Exactly solvable pieces for the spin-2 Heisenberg model on the J₁–J₂ square lattice, J = (1, 1/4)

Spins 2 sit on the infinite J₁–J₂ square lattice. Its 2D cell has one site (A), and A(1,0) is A shifted by (1,0) cells. Each cell's four bonds form two symmetry classes:
class 1, J₁ = 1: A–A(1,0), A–A(0,1) (first neighbours, making a connected net)
class 2, J₂ = 1/4: A–A(1,1), A–A(1,−1) (second neighbours, making separate nets)
H = Σ J Sᵢ·Sⱼ counts each bond once, with ħ = 1. Bound the ground-state energy per site, e.

Decimal bounds are rounded outwards (lower ones down, upper ones up). Gaps and percentages come from the printed numbers.

Let cₖ be the mean of ⟨S·S⟩ over class k. The classes have 2 and 2 bonds per site, so e = 2c₁ + (1/2)c₂. An operator inequality on a small piece, averaged over its symmetry copies, constrains c₁ and c₂ in any state. Minimizing e under such constraints gives a lower bound. A piece's sites are numbered as listed, and a sum of spins shares its letter with its quantum number.

Single bonds allow −6 ≤ c₁, c₂ ≤ 4, so e ≥ −15, with the optimum c = (−6, −6).

Stars.
(a) On the four-arm star {A, A(1,0), A(−1,0), A(0,1), A(0,−1)}, K = S₂+S₃+S₄+S₅ and T = S₁+K give S₁·K = (1/2)T(T+1) − (1/2)K(K+1) − 3, with minimum −18 at (K, T) = (8, 6) (next −16 at (7, 5), then −14 at (6, 4)). Its four bonds of class 1 give 4c₁ ≥ −18, which the last optimum's −24 violates.
(b) On the eight-arm star {A, A(1,0), A(−1,0), A(0,1), A(0,−1), A(1,1), A(1,−1), A(−1,1), A(−1,−1)}, K = S₂+…+S₉ and T = S₁+K give S₁·K = (1/2)T(T+1) − (1/2)K(K+1) − 3, with minimum −34 at (K, T) = (16, 14) (next −32 at (15, 13), then −30 at (14, 12)). Its bonds 1–2, 1–3, 1–4, 1–5 (class 1) and 1–6, 1–7, 1–8, 1–9 (class 2) give 4c₁ + 4c₂ ≥ −34, which the last optimum's −48 violates.
By (a) and (b), e = (3/8)(4c₁) + (1/8)(4c₁ + 4c₂) ≥ −27/4 − 17/4 = −11, now at c = (−9/2, −4).

Simplices.
(c) On the tetrahedron {A, A(1,0), A(0,−1), A(1,−1)}, T = S₁+S₂+S₃+S₄ gives S₁·S₂ + S₁·S₃ + S₁·S₄ + S₂·S₃ + S₂·S₄ + S₃·S₄ = (1/2)T(T+1) − 12, with minimum −12 at T = 0 (next −11 at 1, then −9 at 2). Its bonds 1–2, 1–3, 2–4, 3–4 (class 1) and 1–4, 2–3 (class 2) give 4c₁ + 2c₂ ≥ −12, which the last optimum's −26 violates.
By (a) and (c), e = (1/4)(4c₁) + (1/4)(4c₁ + 2c₂) ≥ −9/2 − 3 = −15/2, now at c = (−9/2, 3).

Complete multipartite pieces.
(d) On the square {A, A(1,1), A(1,0), A(0,1)} (opposite corners first), K = S₁+S₂, L = S₃+S₄ and T = K+L give K·L = (1/2)T(T+1) − (1/2)L(L+1) − (1/2)K(K+1), with minimum −20 at (K, L, T) = (4, 4, 0) (next −19 at (4, 4, 1)). Its four bonds of class 1 give 4c₁ ≥ −20, which the last optimum's −18 satisfies.
They gain nothing, as c = (−9/2, 3) still satisfies all 4 inequalities kept for these pieces. The others aren't listed here.

Pieces with weighted inner bonds.
(e) On the bow tie {A, A(1,0), A(0,−1), A(−1,0), A(0,1)}, K = S₂+S₃, L = S₄+S₅, M = K+L and T = S₁+M give 2S₁·M + S₄·S₅ + S₂·S₃ = T(T+1) − M(M+1) + (1/2)L(L+1) + (1/2)K(K+1) − 18, with minimum −28 at (K, L, M, T) = (3, 3, 6, 4), (3, 4, 7, 5) and (4, 4, 8, 6) (next −27 at (2, 3, 5, 3) and (2, 4, 6, 4)), up to swapping like groups of sites. Its bonds 1–2, 1–3, 1–4, 1–5 (class 1) and 2–3, 4–5 (class 2), counted with their weights, give 8c₁ + 2c₂ ≥ −28, which the last optimum's −30 violates.
By (e), e = (1/4)(8c₁ + 2c₂) ≥ −7, now at c = (−9/2, 4).

Trial states give upper bounds.
Put A up, reversing with each step along the first or second axis. Then 2 of 2 and 0 of 2 bonds are antiparallel, so c = (−4, 4) and e ≤ −6.
On each antiparallel bond, with i up and j down, now apply exp(−2iθ SˣᵢSʸⱼ), and write s = sin θ, u = cos θ. These gates commute, and a partner of spin S shortens a site's mean spin by u^(2S). Summing 2S over a site's partners gives m = 16. With g = uᵐ⁻¹, a gated bond's ⟨S·S⟩ is multiplied by gᵢgⱼ + s(gᵢ + gⱼ), and any other's by u^(2S) for each partner that its ends don't share:
  c₁ = −4u³⁰ − 8su¹⁵
  c₂ = 4u¹⁶
At s = 0.07, c ≈ (−4.25562, 3.84586) and e ≤ −6.5883.

Each row keeps the pieces above it, except in the last column. Gaps run from the exact fractions above to the −6.5883 of the gated state, relative to its magnitude.
pieces added | inequalities kept for these pieces (the strongest for each left side) | e ≥ | gap | e ≥ from these and single bonds
single bonds | 4 | −15.0000 | 128% | −15.0000
stars | 7 | −11.0000 | 67% | −11.0000
simplices | 1 | −7.5000 | 14% | −8.0000
complete multipartite pieces | 4 | −7.5000 | 14% | −12.0000
pieces with weighted inner bonds | 123 | −7.0000 | 6.2% | −7.0000
The last column also rests on:
  4c₁ + 4c₂ ≥ −36, from equal weights on the complete bipartite graph of 2 + 4 sites {A, A(1,0), A(0,1), A(0,−1), A(1,1), A(1,−1)}
  for simplices, e = (1/2)(−c₂) + (1/2)(4c₁ + 2c₂) ≥ −2 − 6 = −8
  for complete multipartite pieces, e = (3/8)(4c₁) + (1/8)(4c₁ + 4c₂) ≥ −15/2 − 9/2 = −12
Of the inequalities kept in all rows together, 129 aren't printed above, as no bound in the table needs them.

So −7.0000 ≤ e ≤ −6.5883. With e ≤ −6.5883, single bonds and the lettered inequalities force −4.500 ≤ c₁ ≤ −3.588; c₂ ≥ 1.176.

Varying J₂ alone also uses:
  4c₂ ≥ −18, from equal weights on the four-arm star {A, A(1,1), A(1,−1), A(−1,1), A(−1,−1)}
  10c₁ + 8c₂ ≥ −42, from weights 3 (1–2, 1–3, 1–4, 1–5) and 2 (3–4, 3–5, 4–5) on the 5-site piece {A, A(−1,−1), A(1,0), A(0,1), A(1,1)}
  86c₁ + 44c₂ ≥ −252, from weights 14 (1–2, 3–4, 5–6) and 11 (1–3, 1–4, 1–5, 1–6, 2–3, 2–4, 2–5, 2–6) on the 6-site piece {A, A(1,0), A(0,1), A(1,1), A(0,−1), A(1,−1)}
The bound is then a broken line:
J₂ | optimal c | e ≥
0 to 1/4 | (−9/2, 4) | −9 + 8J₂
1/4 to 22/43 | (−182/45, 98/45) | −364/45 + (196/45)J₂
22/43 to 4/5 | (−21/31, −273/62) | −42/31 − (273/31)J₂
4/5 to 2 | (−3/5, −9/2) | −6/5 − 9J₂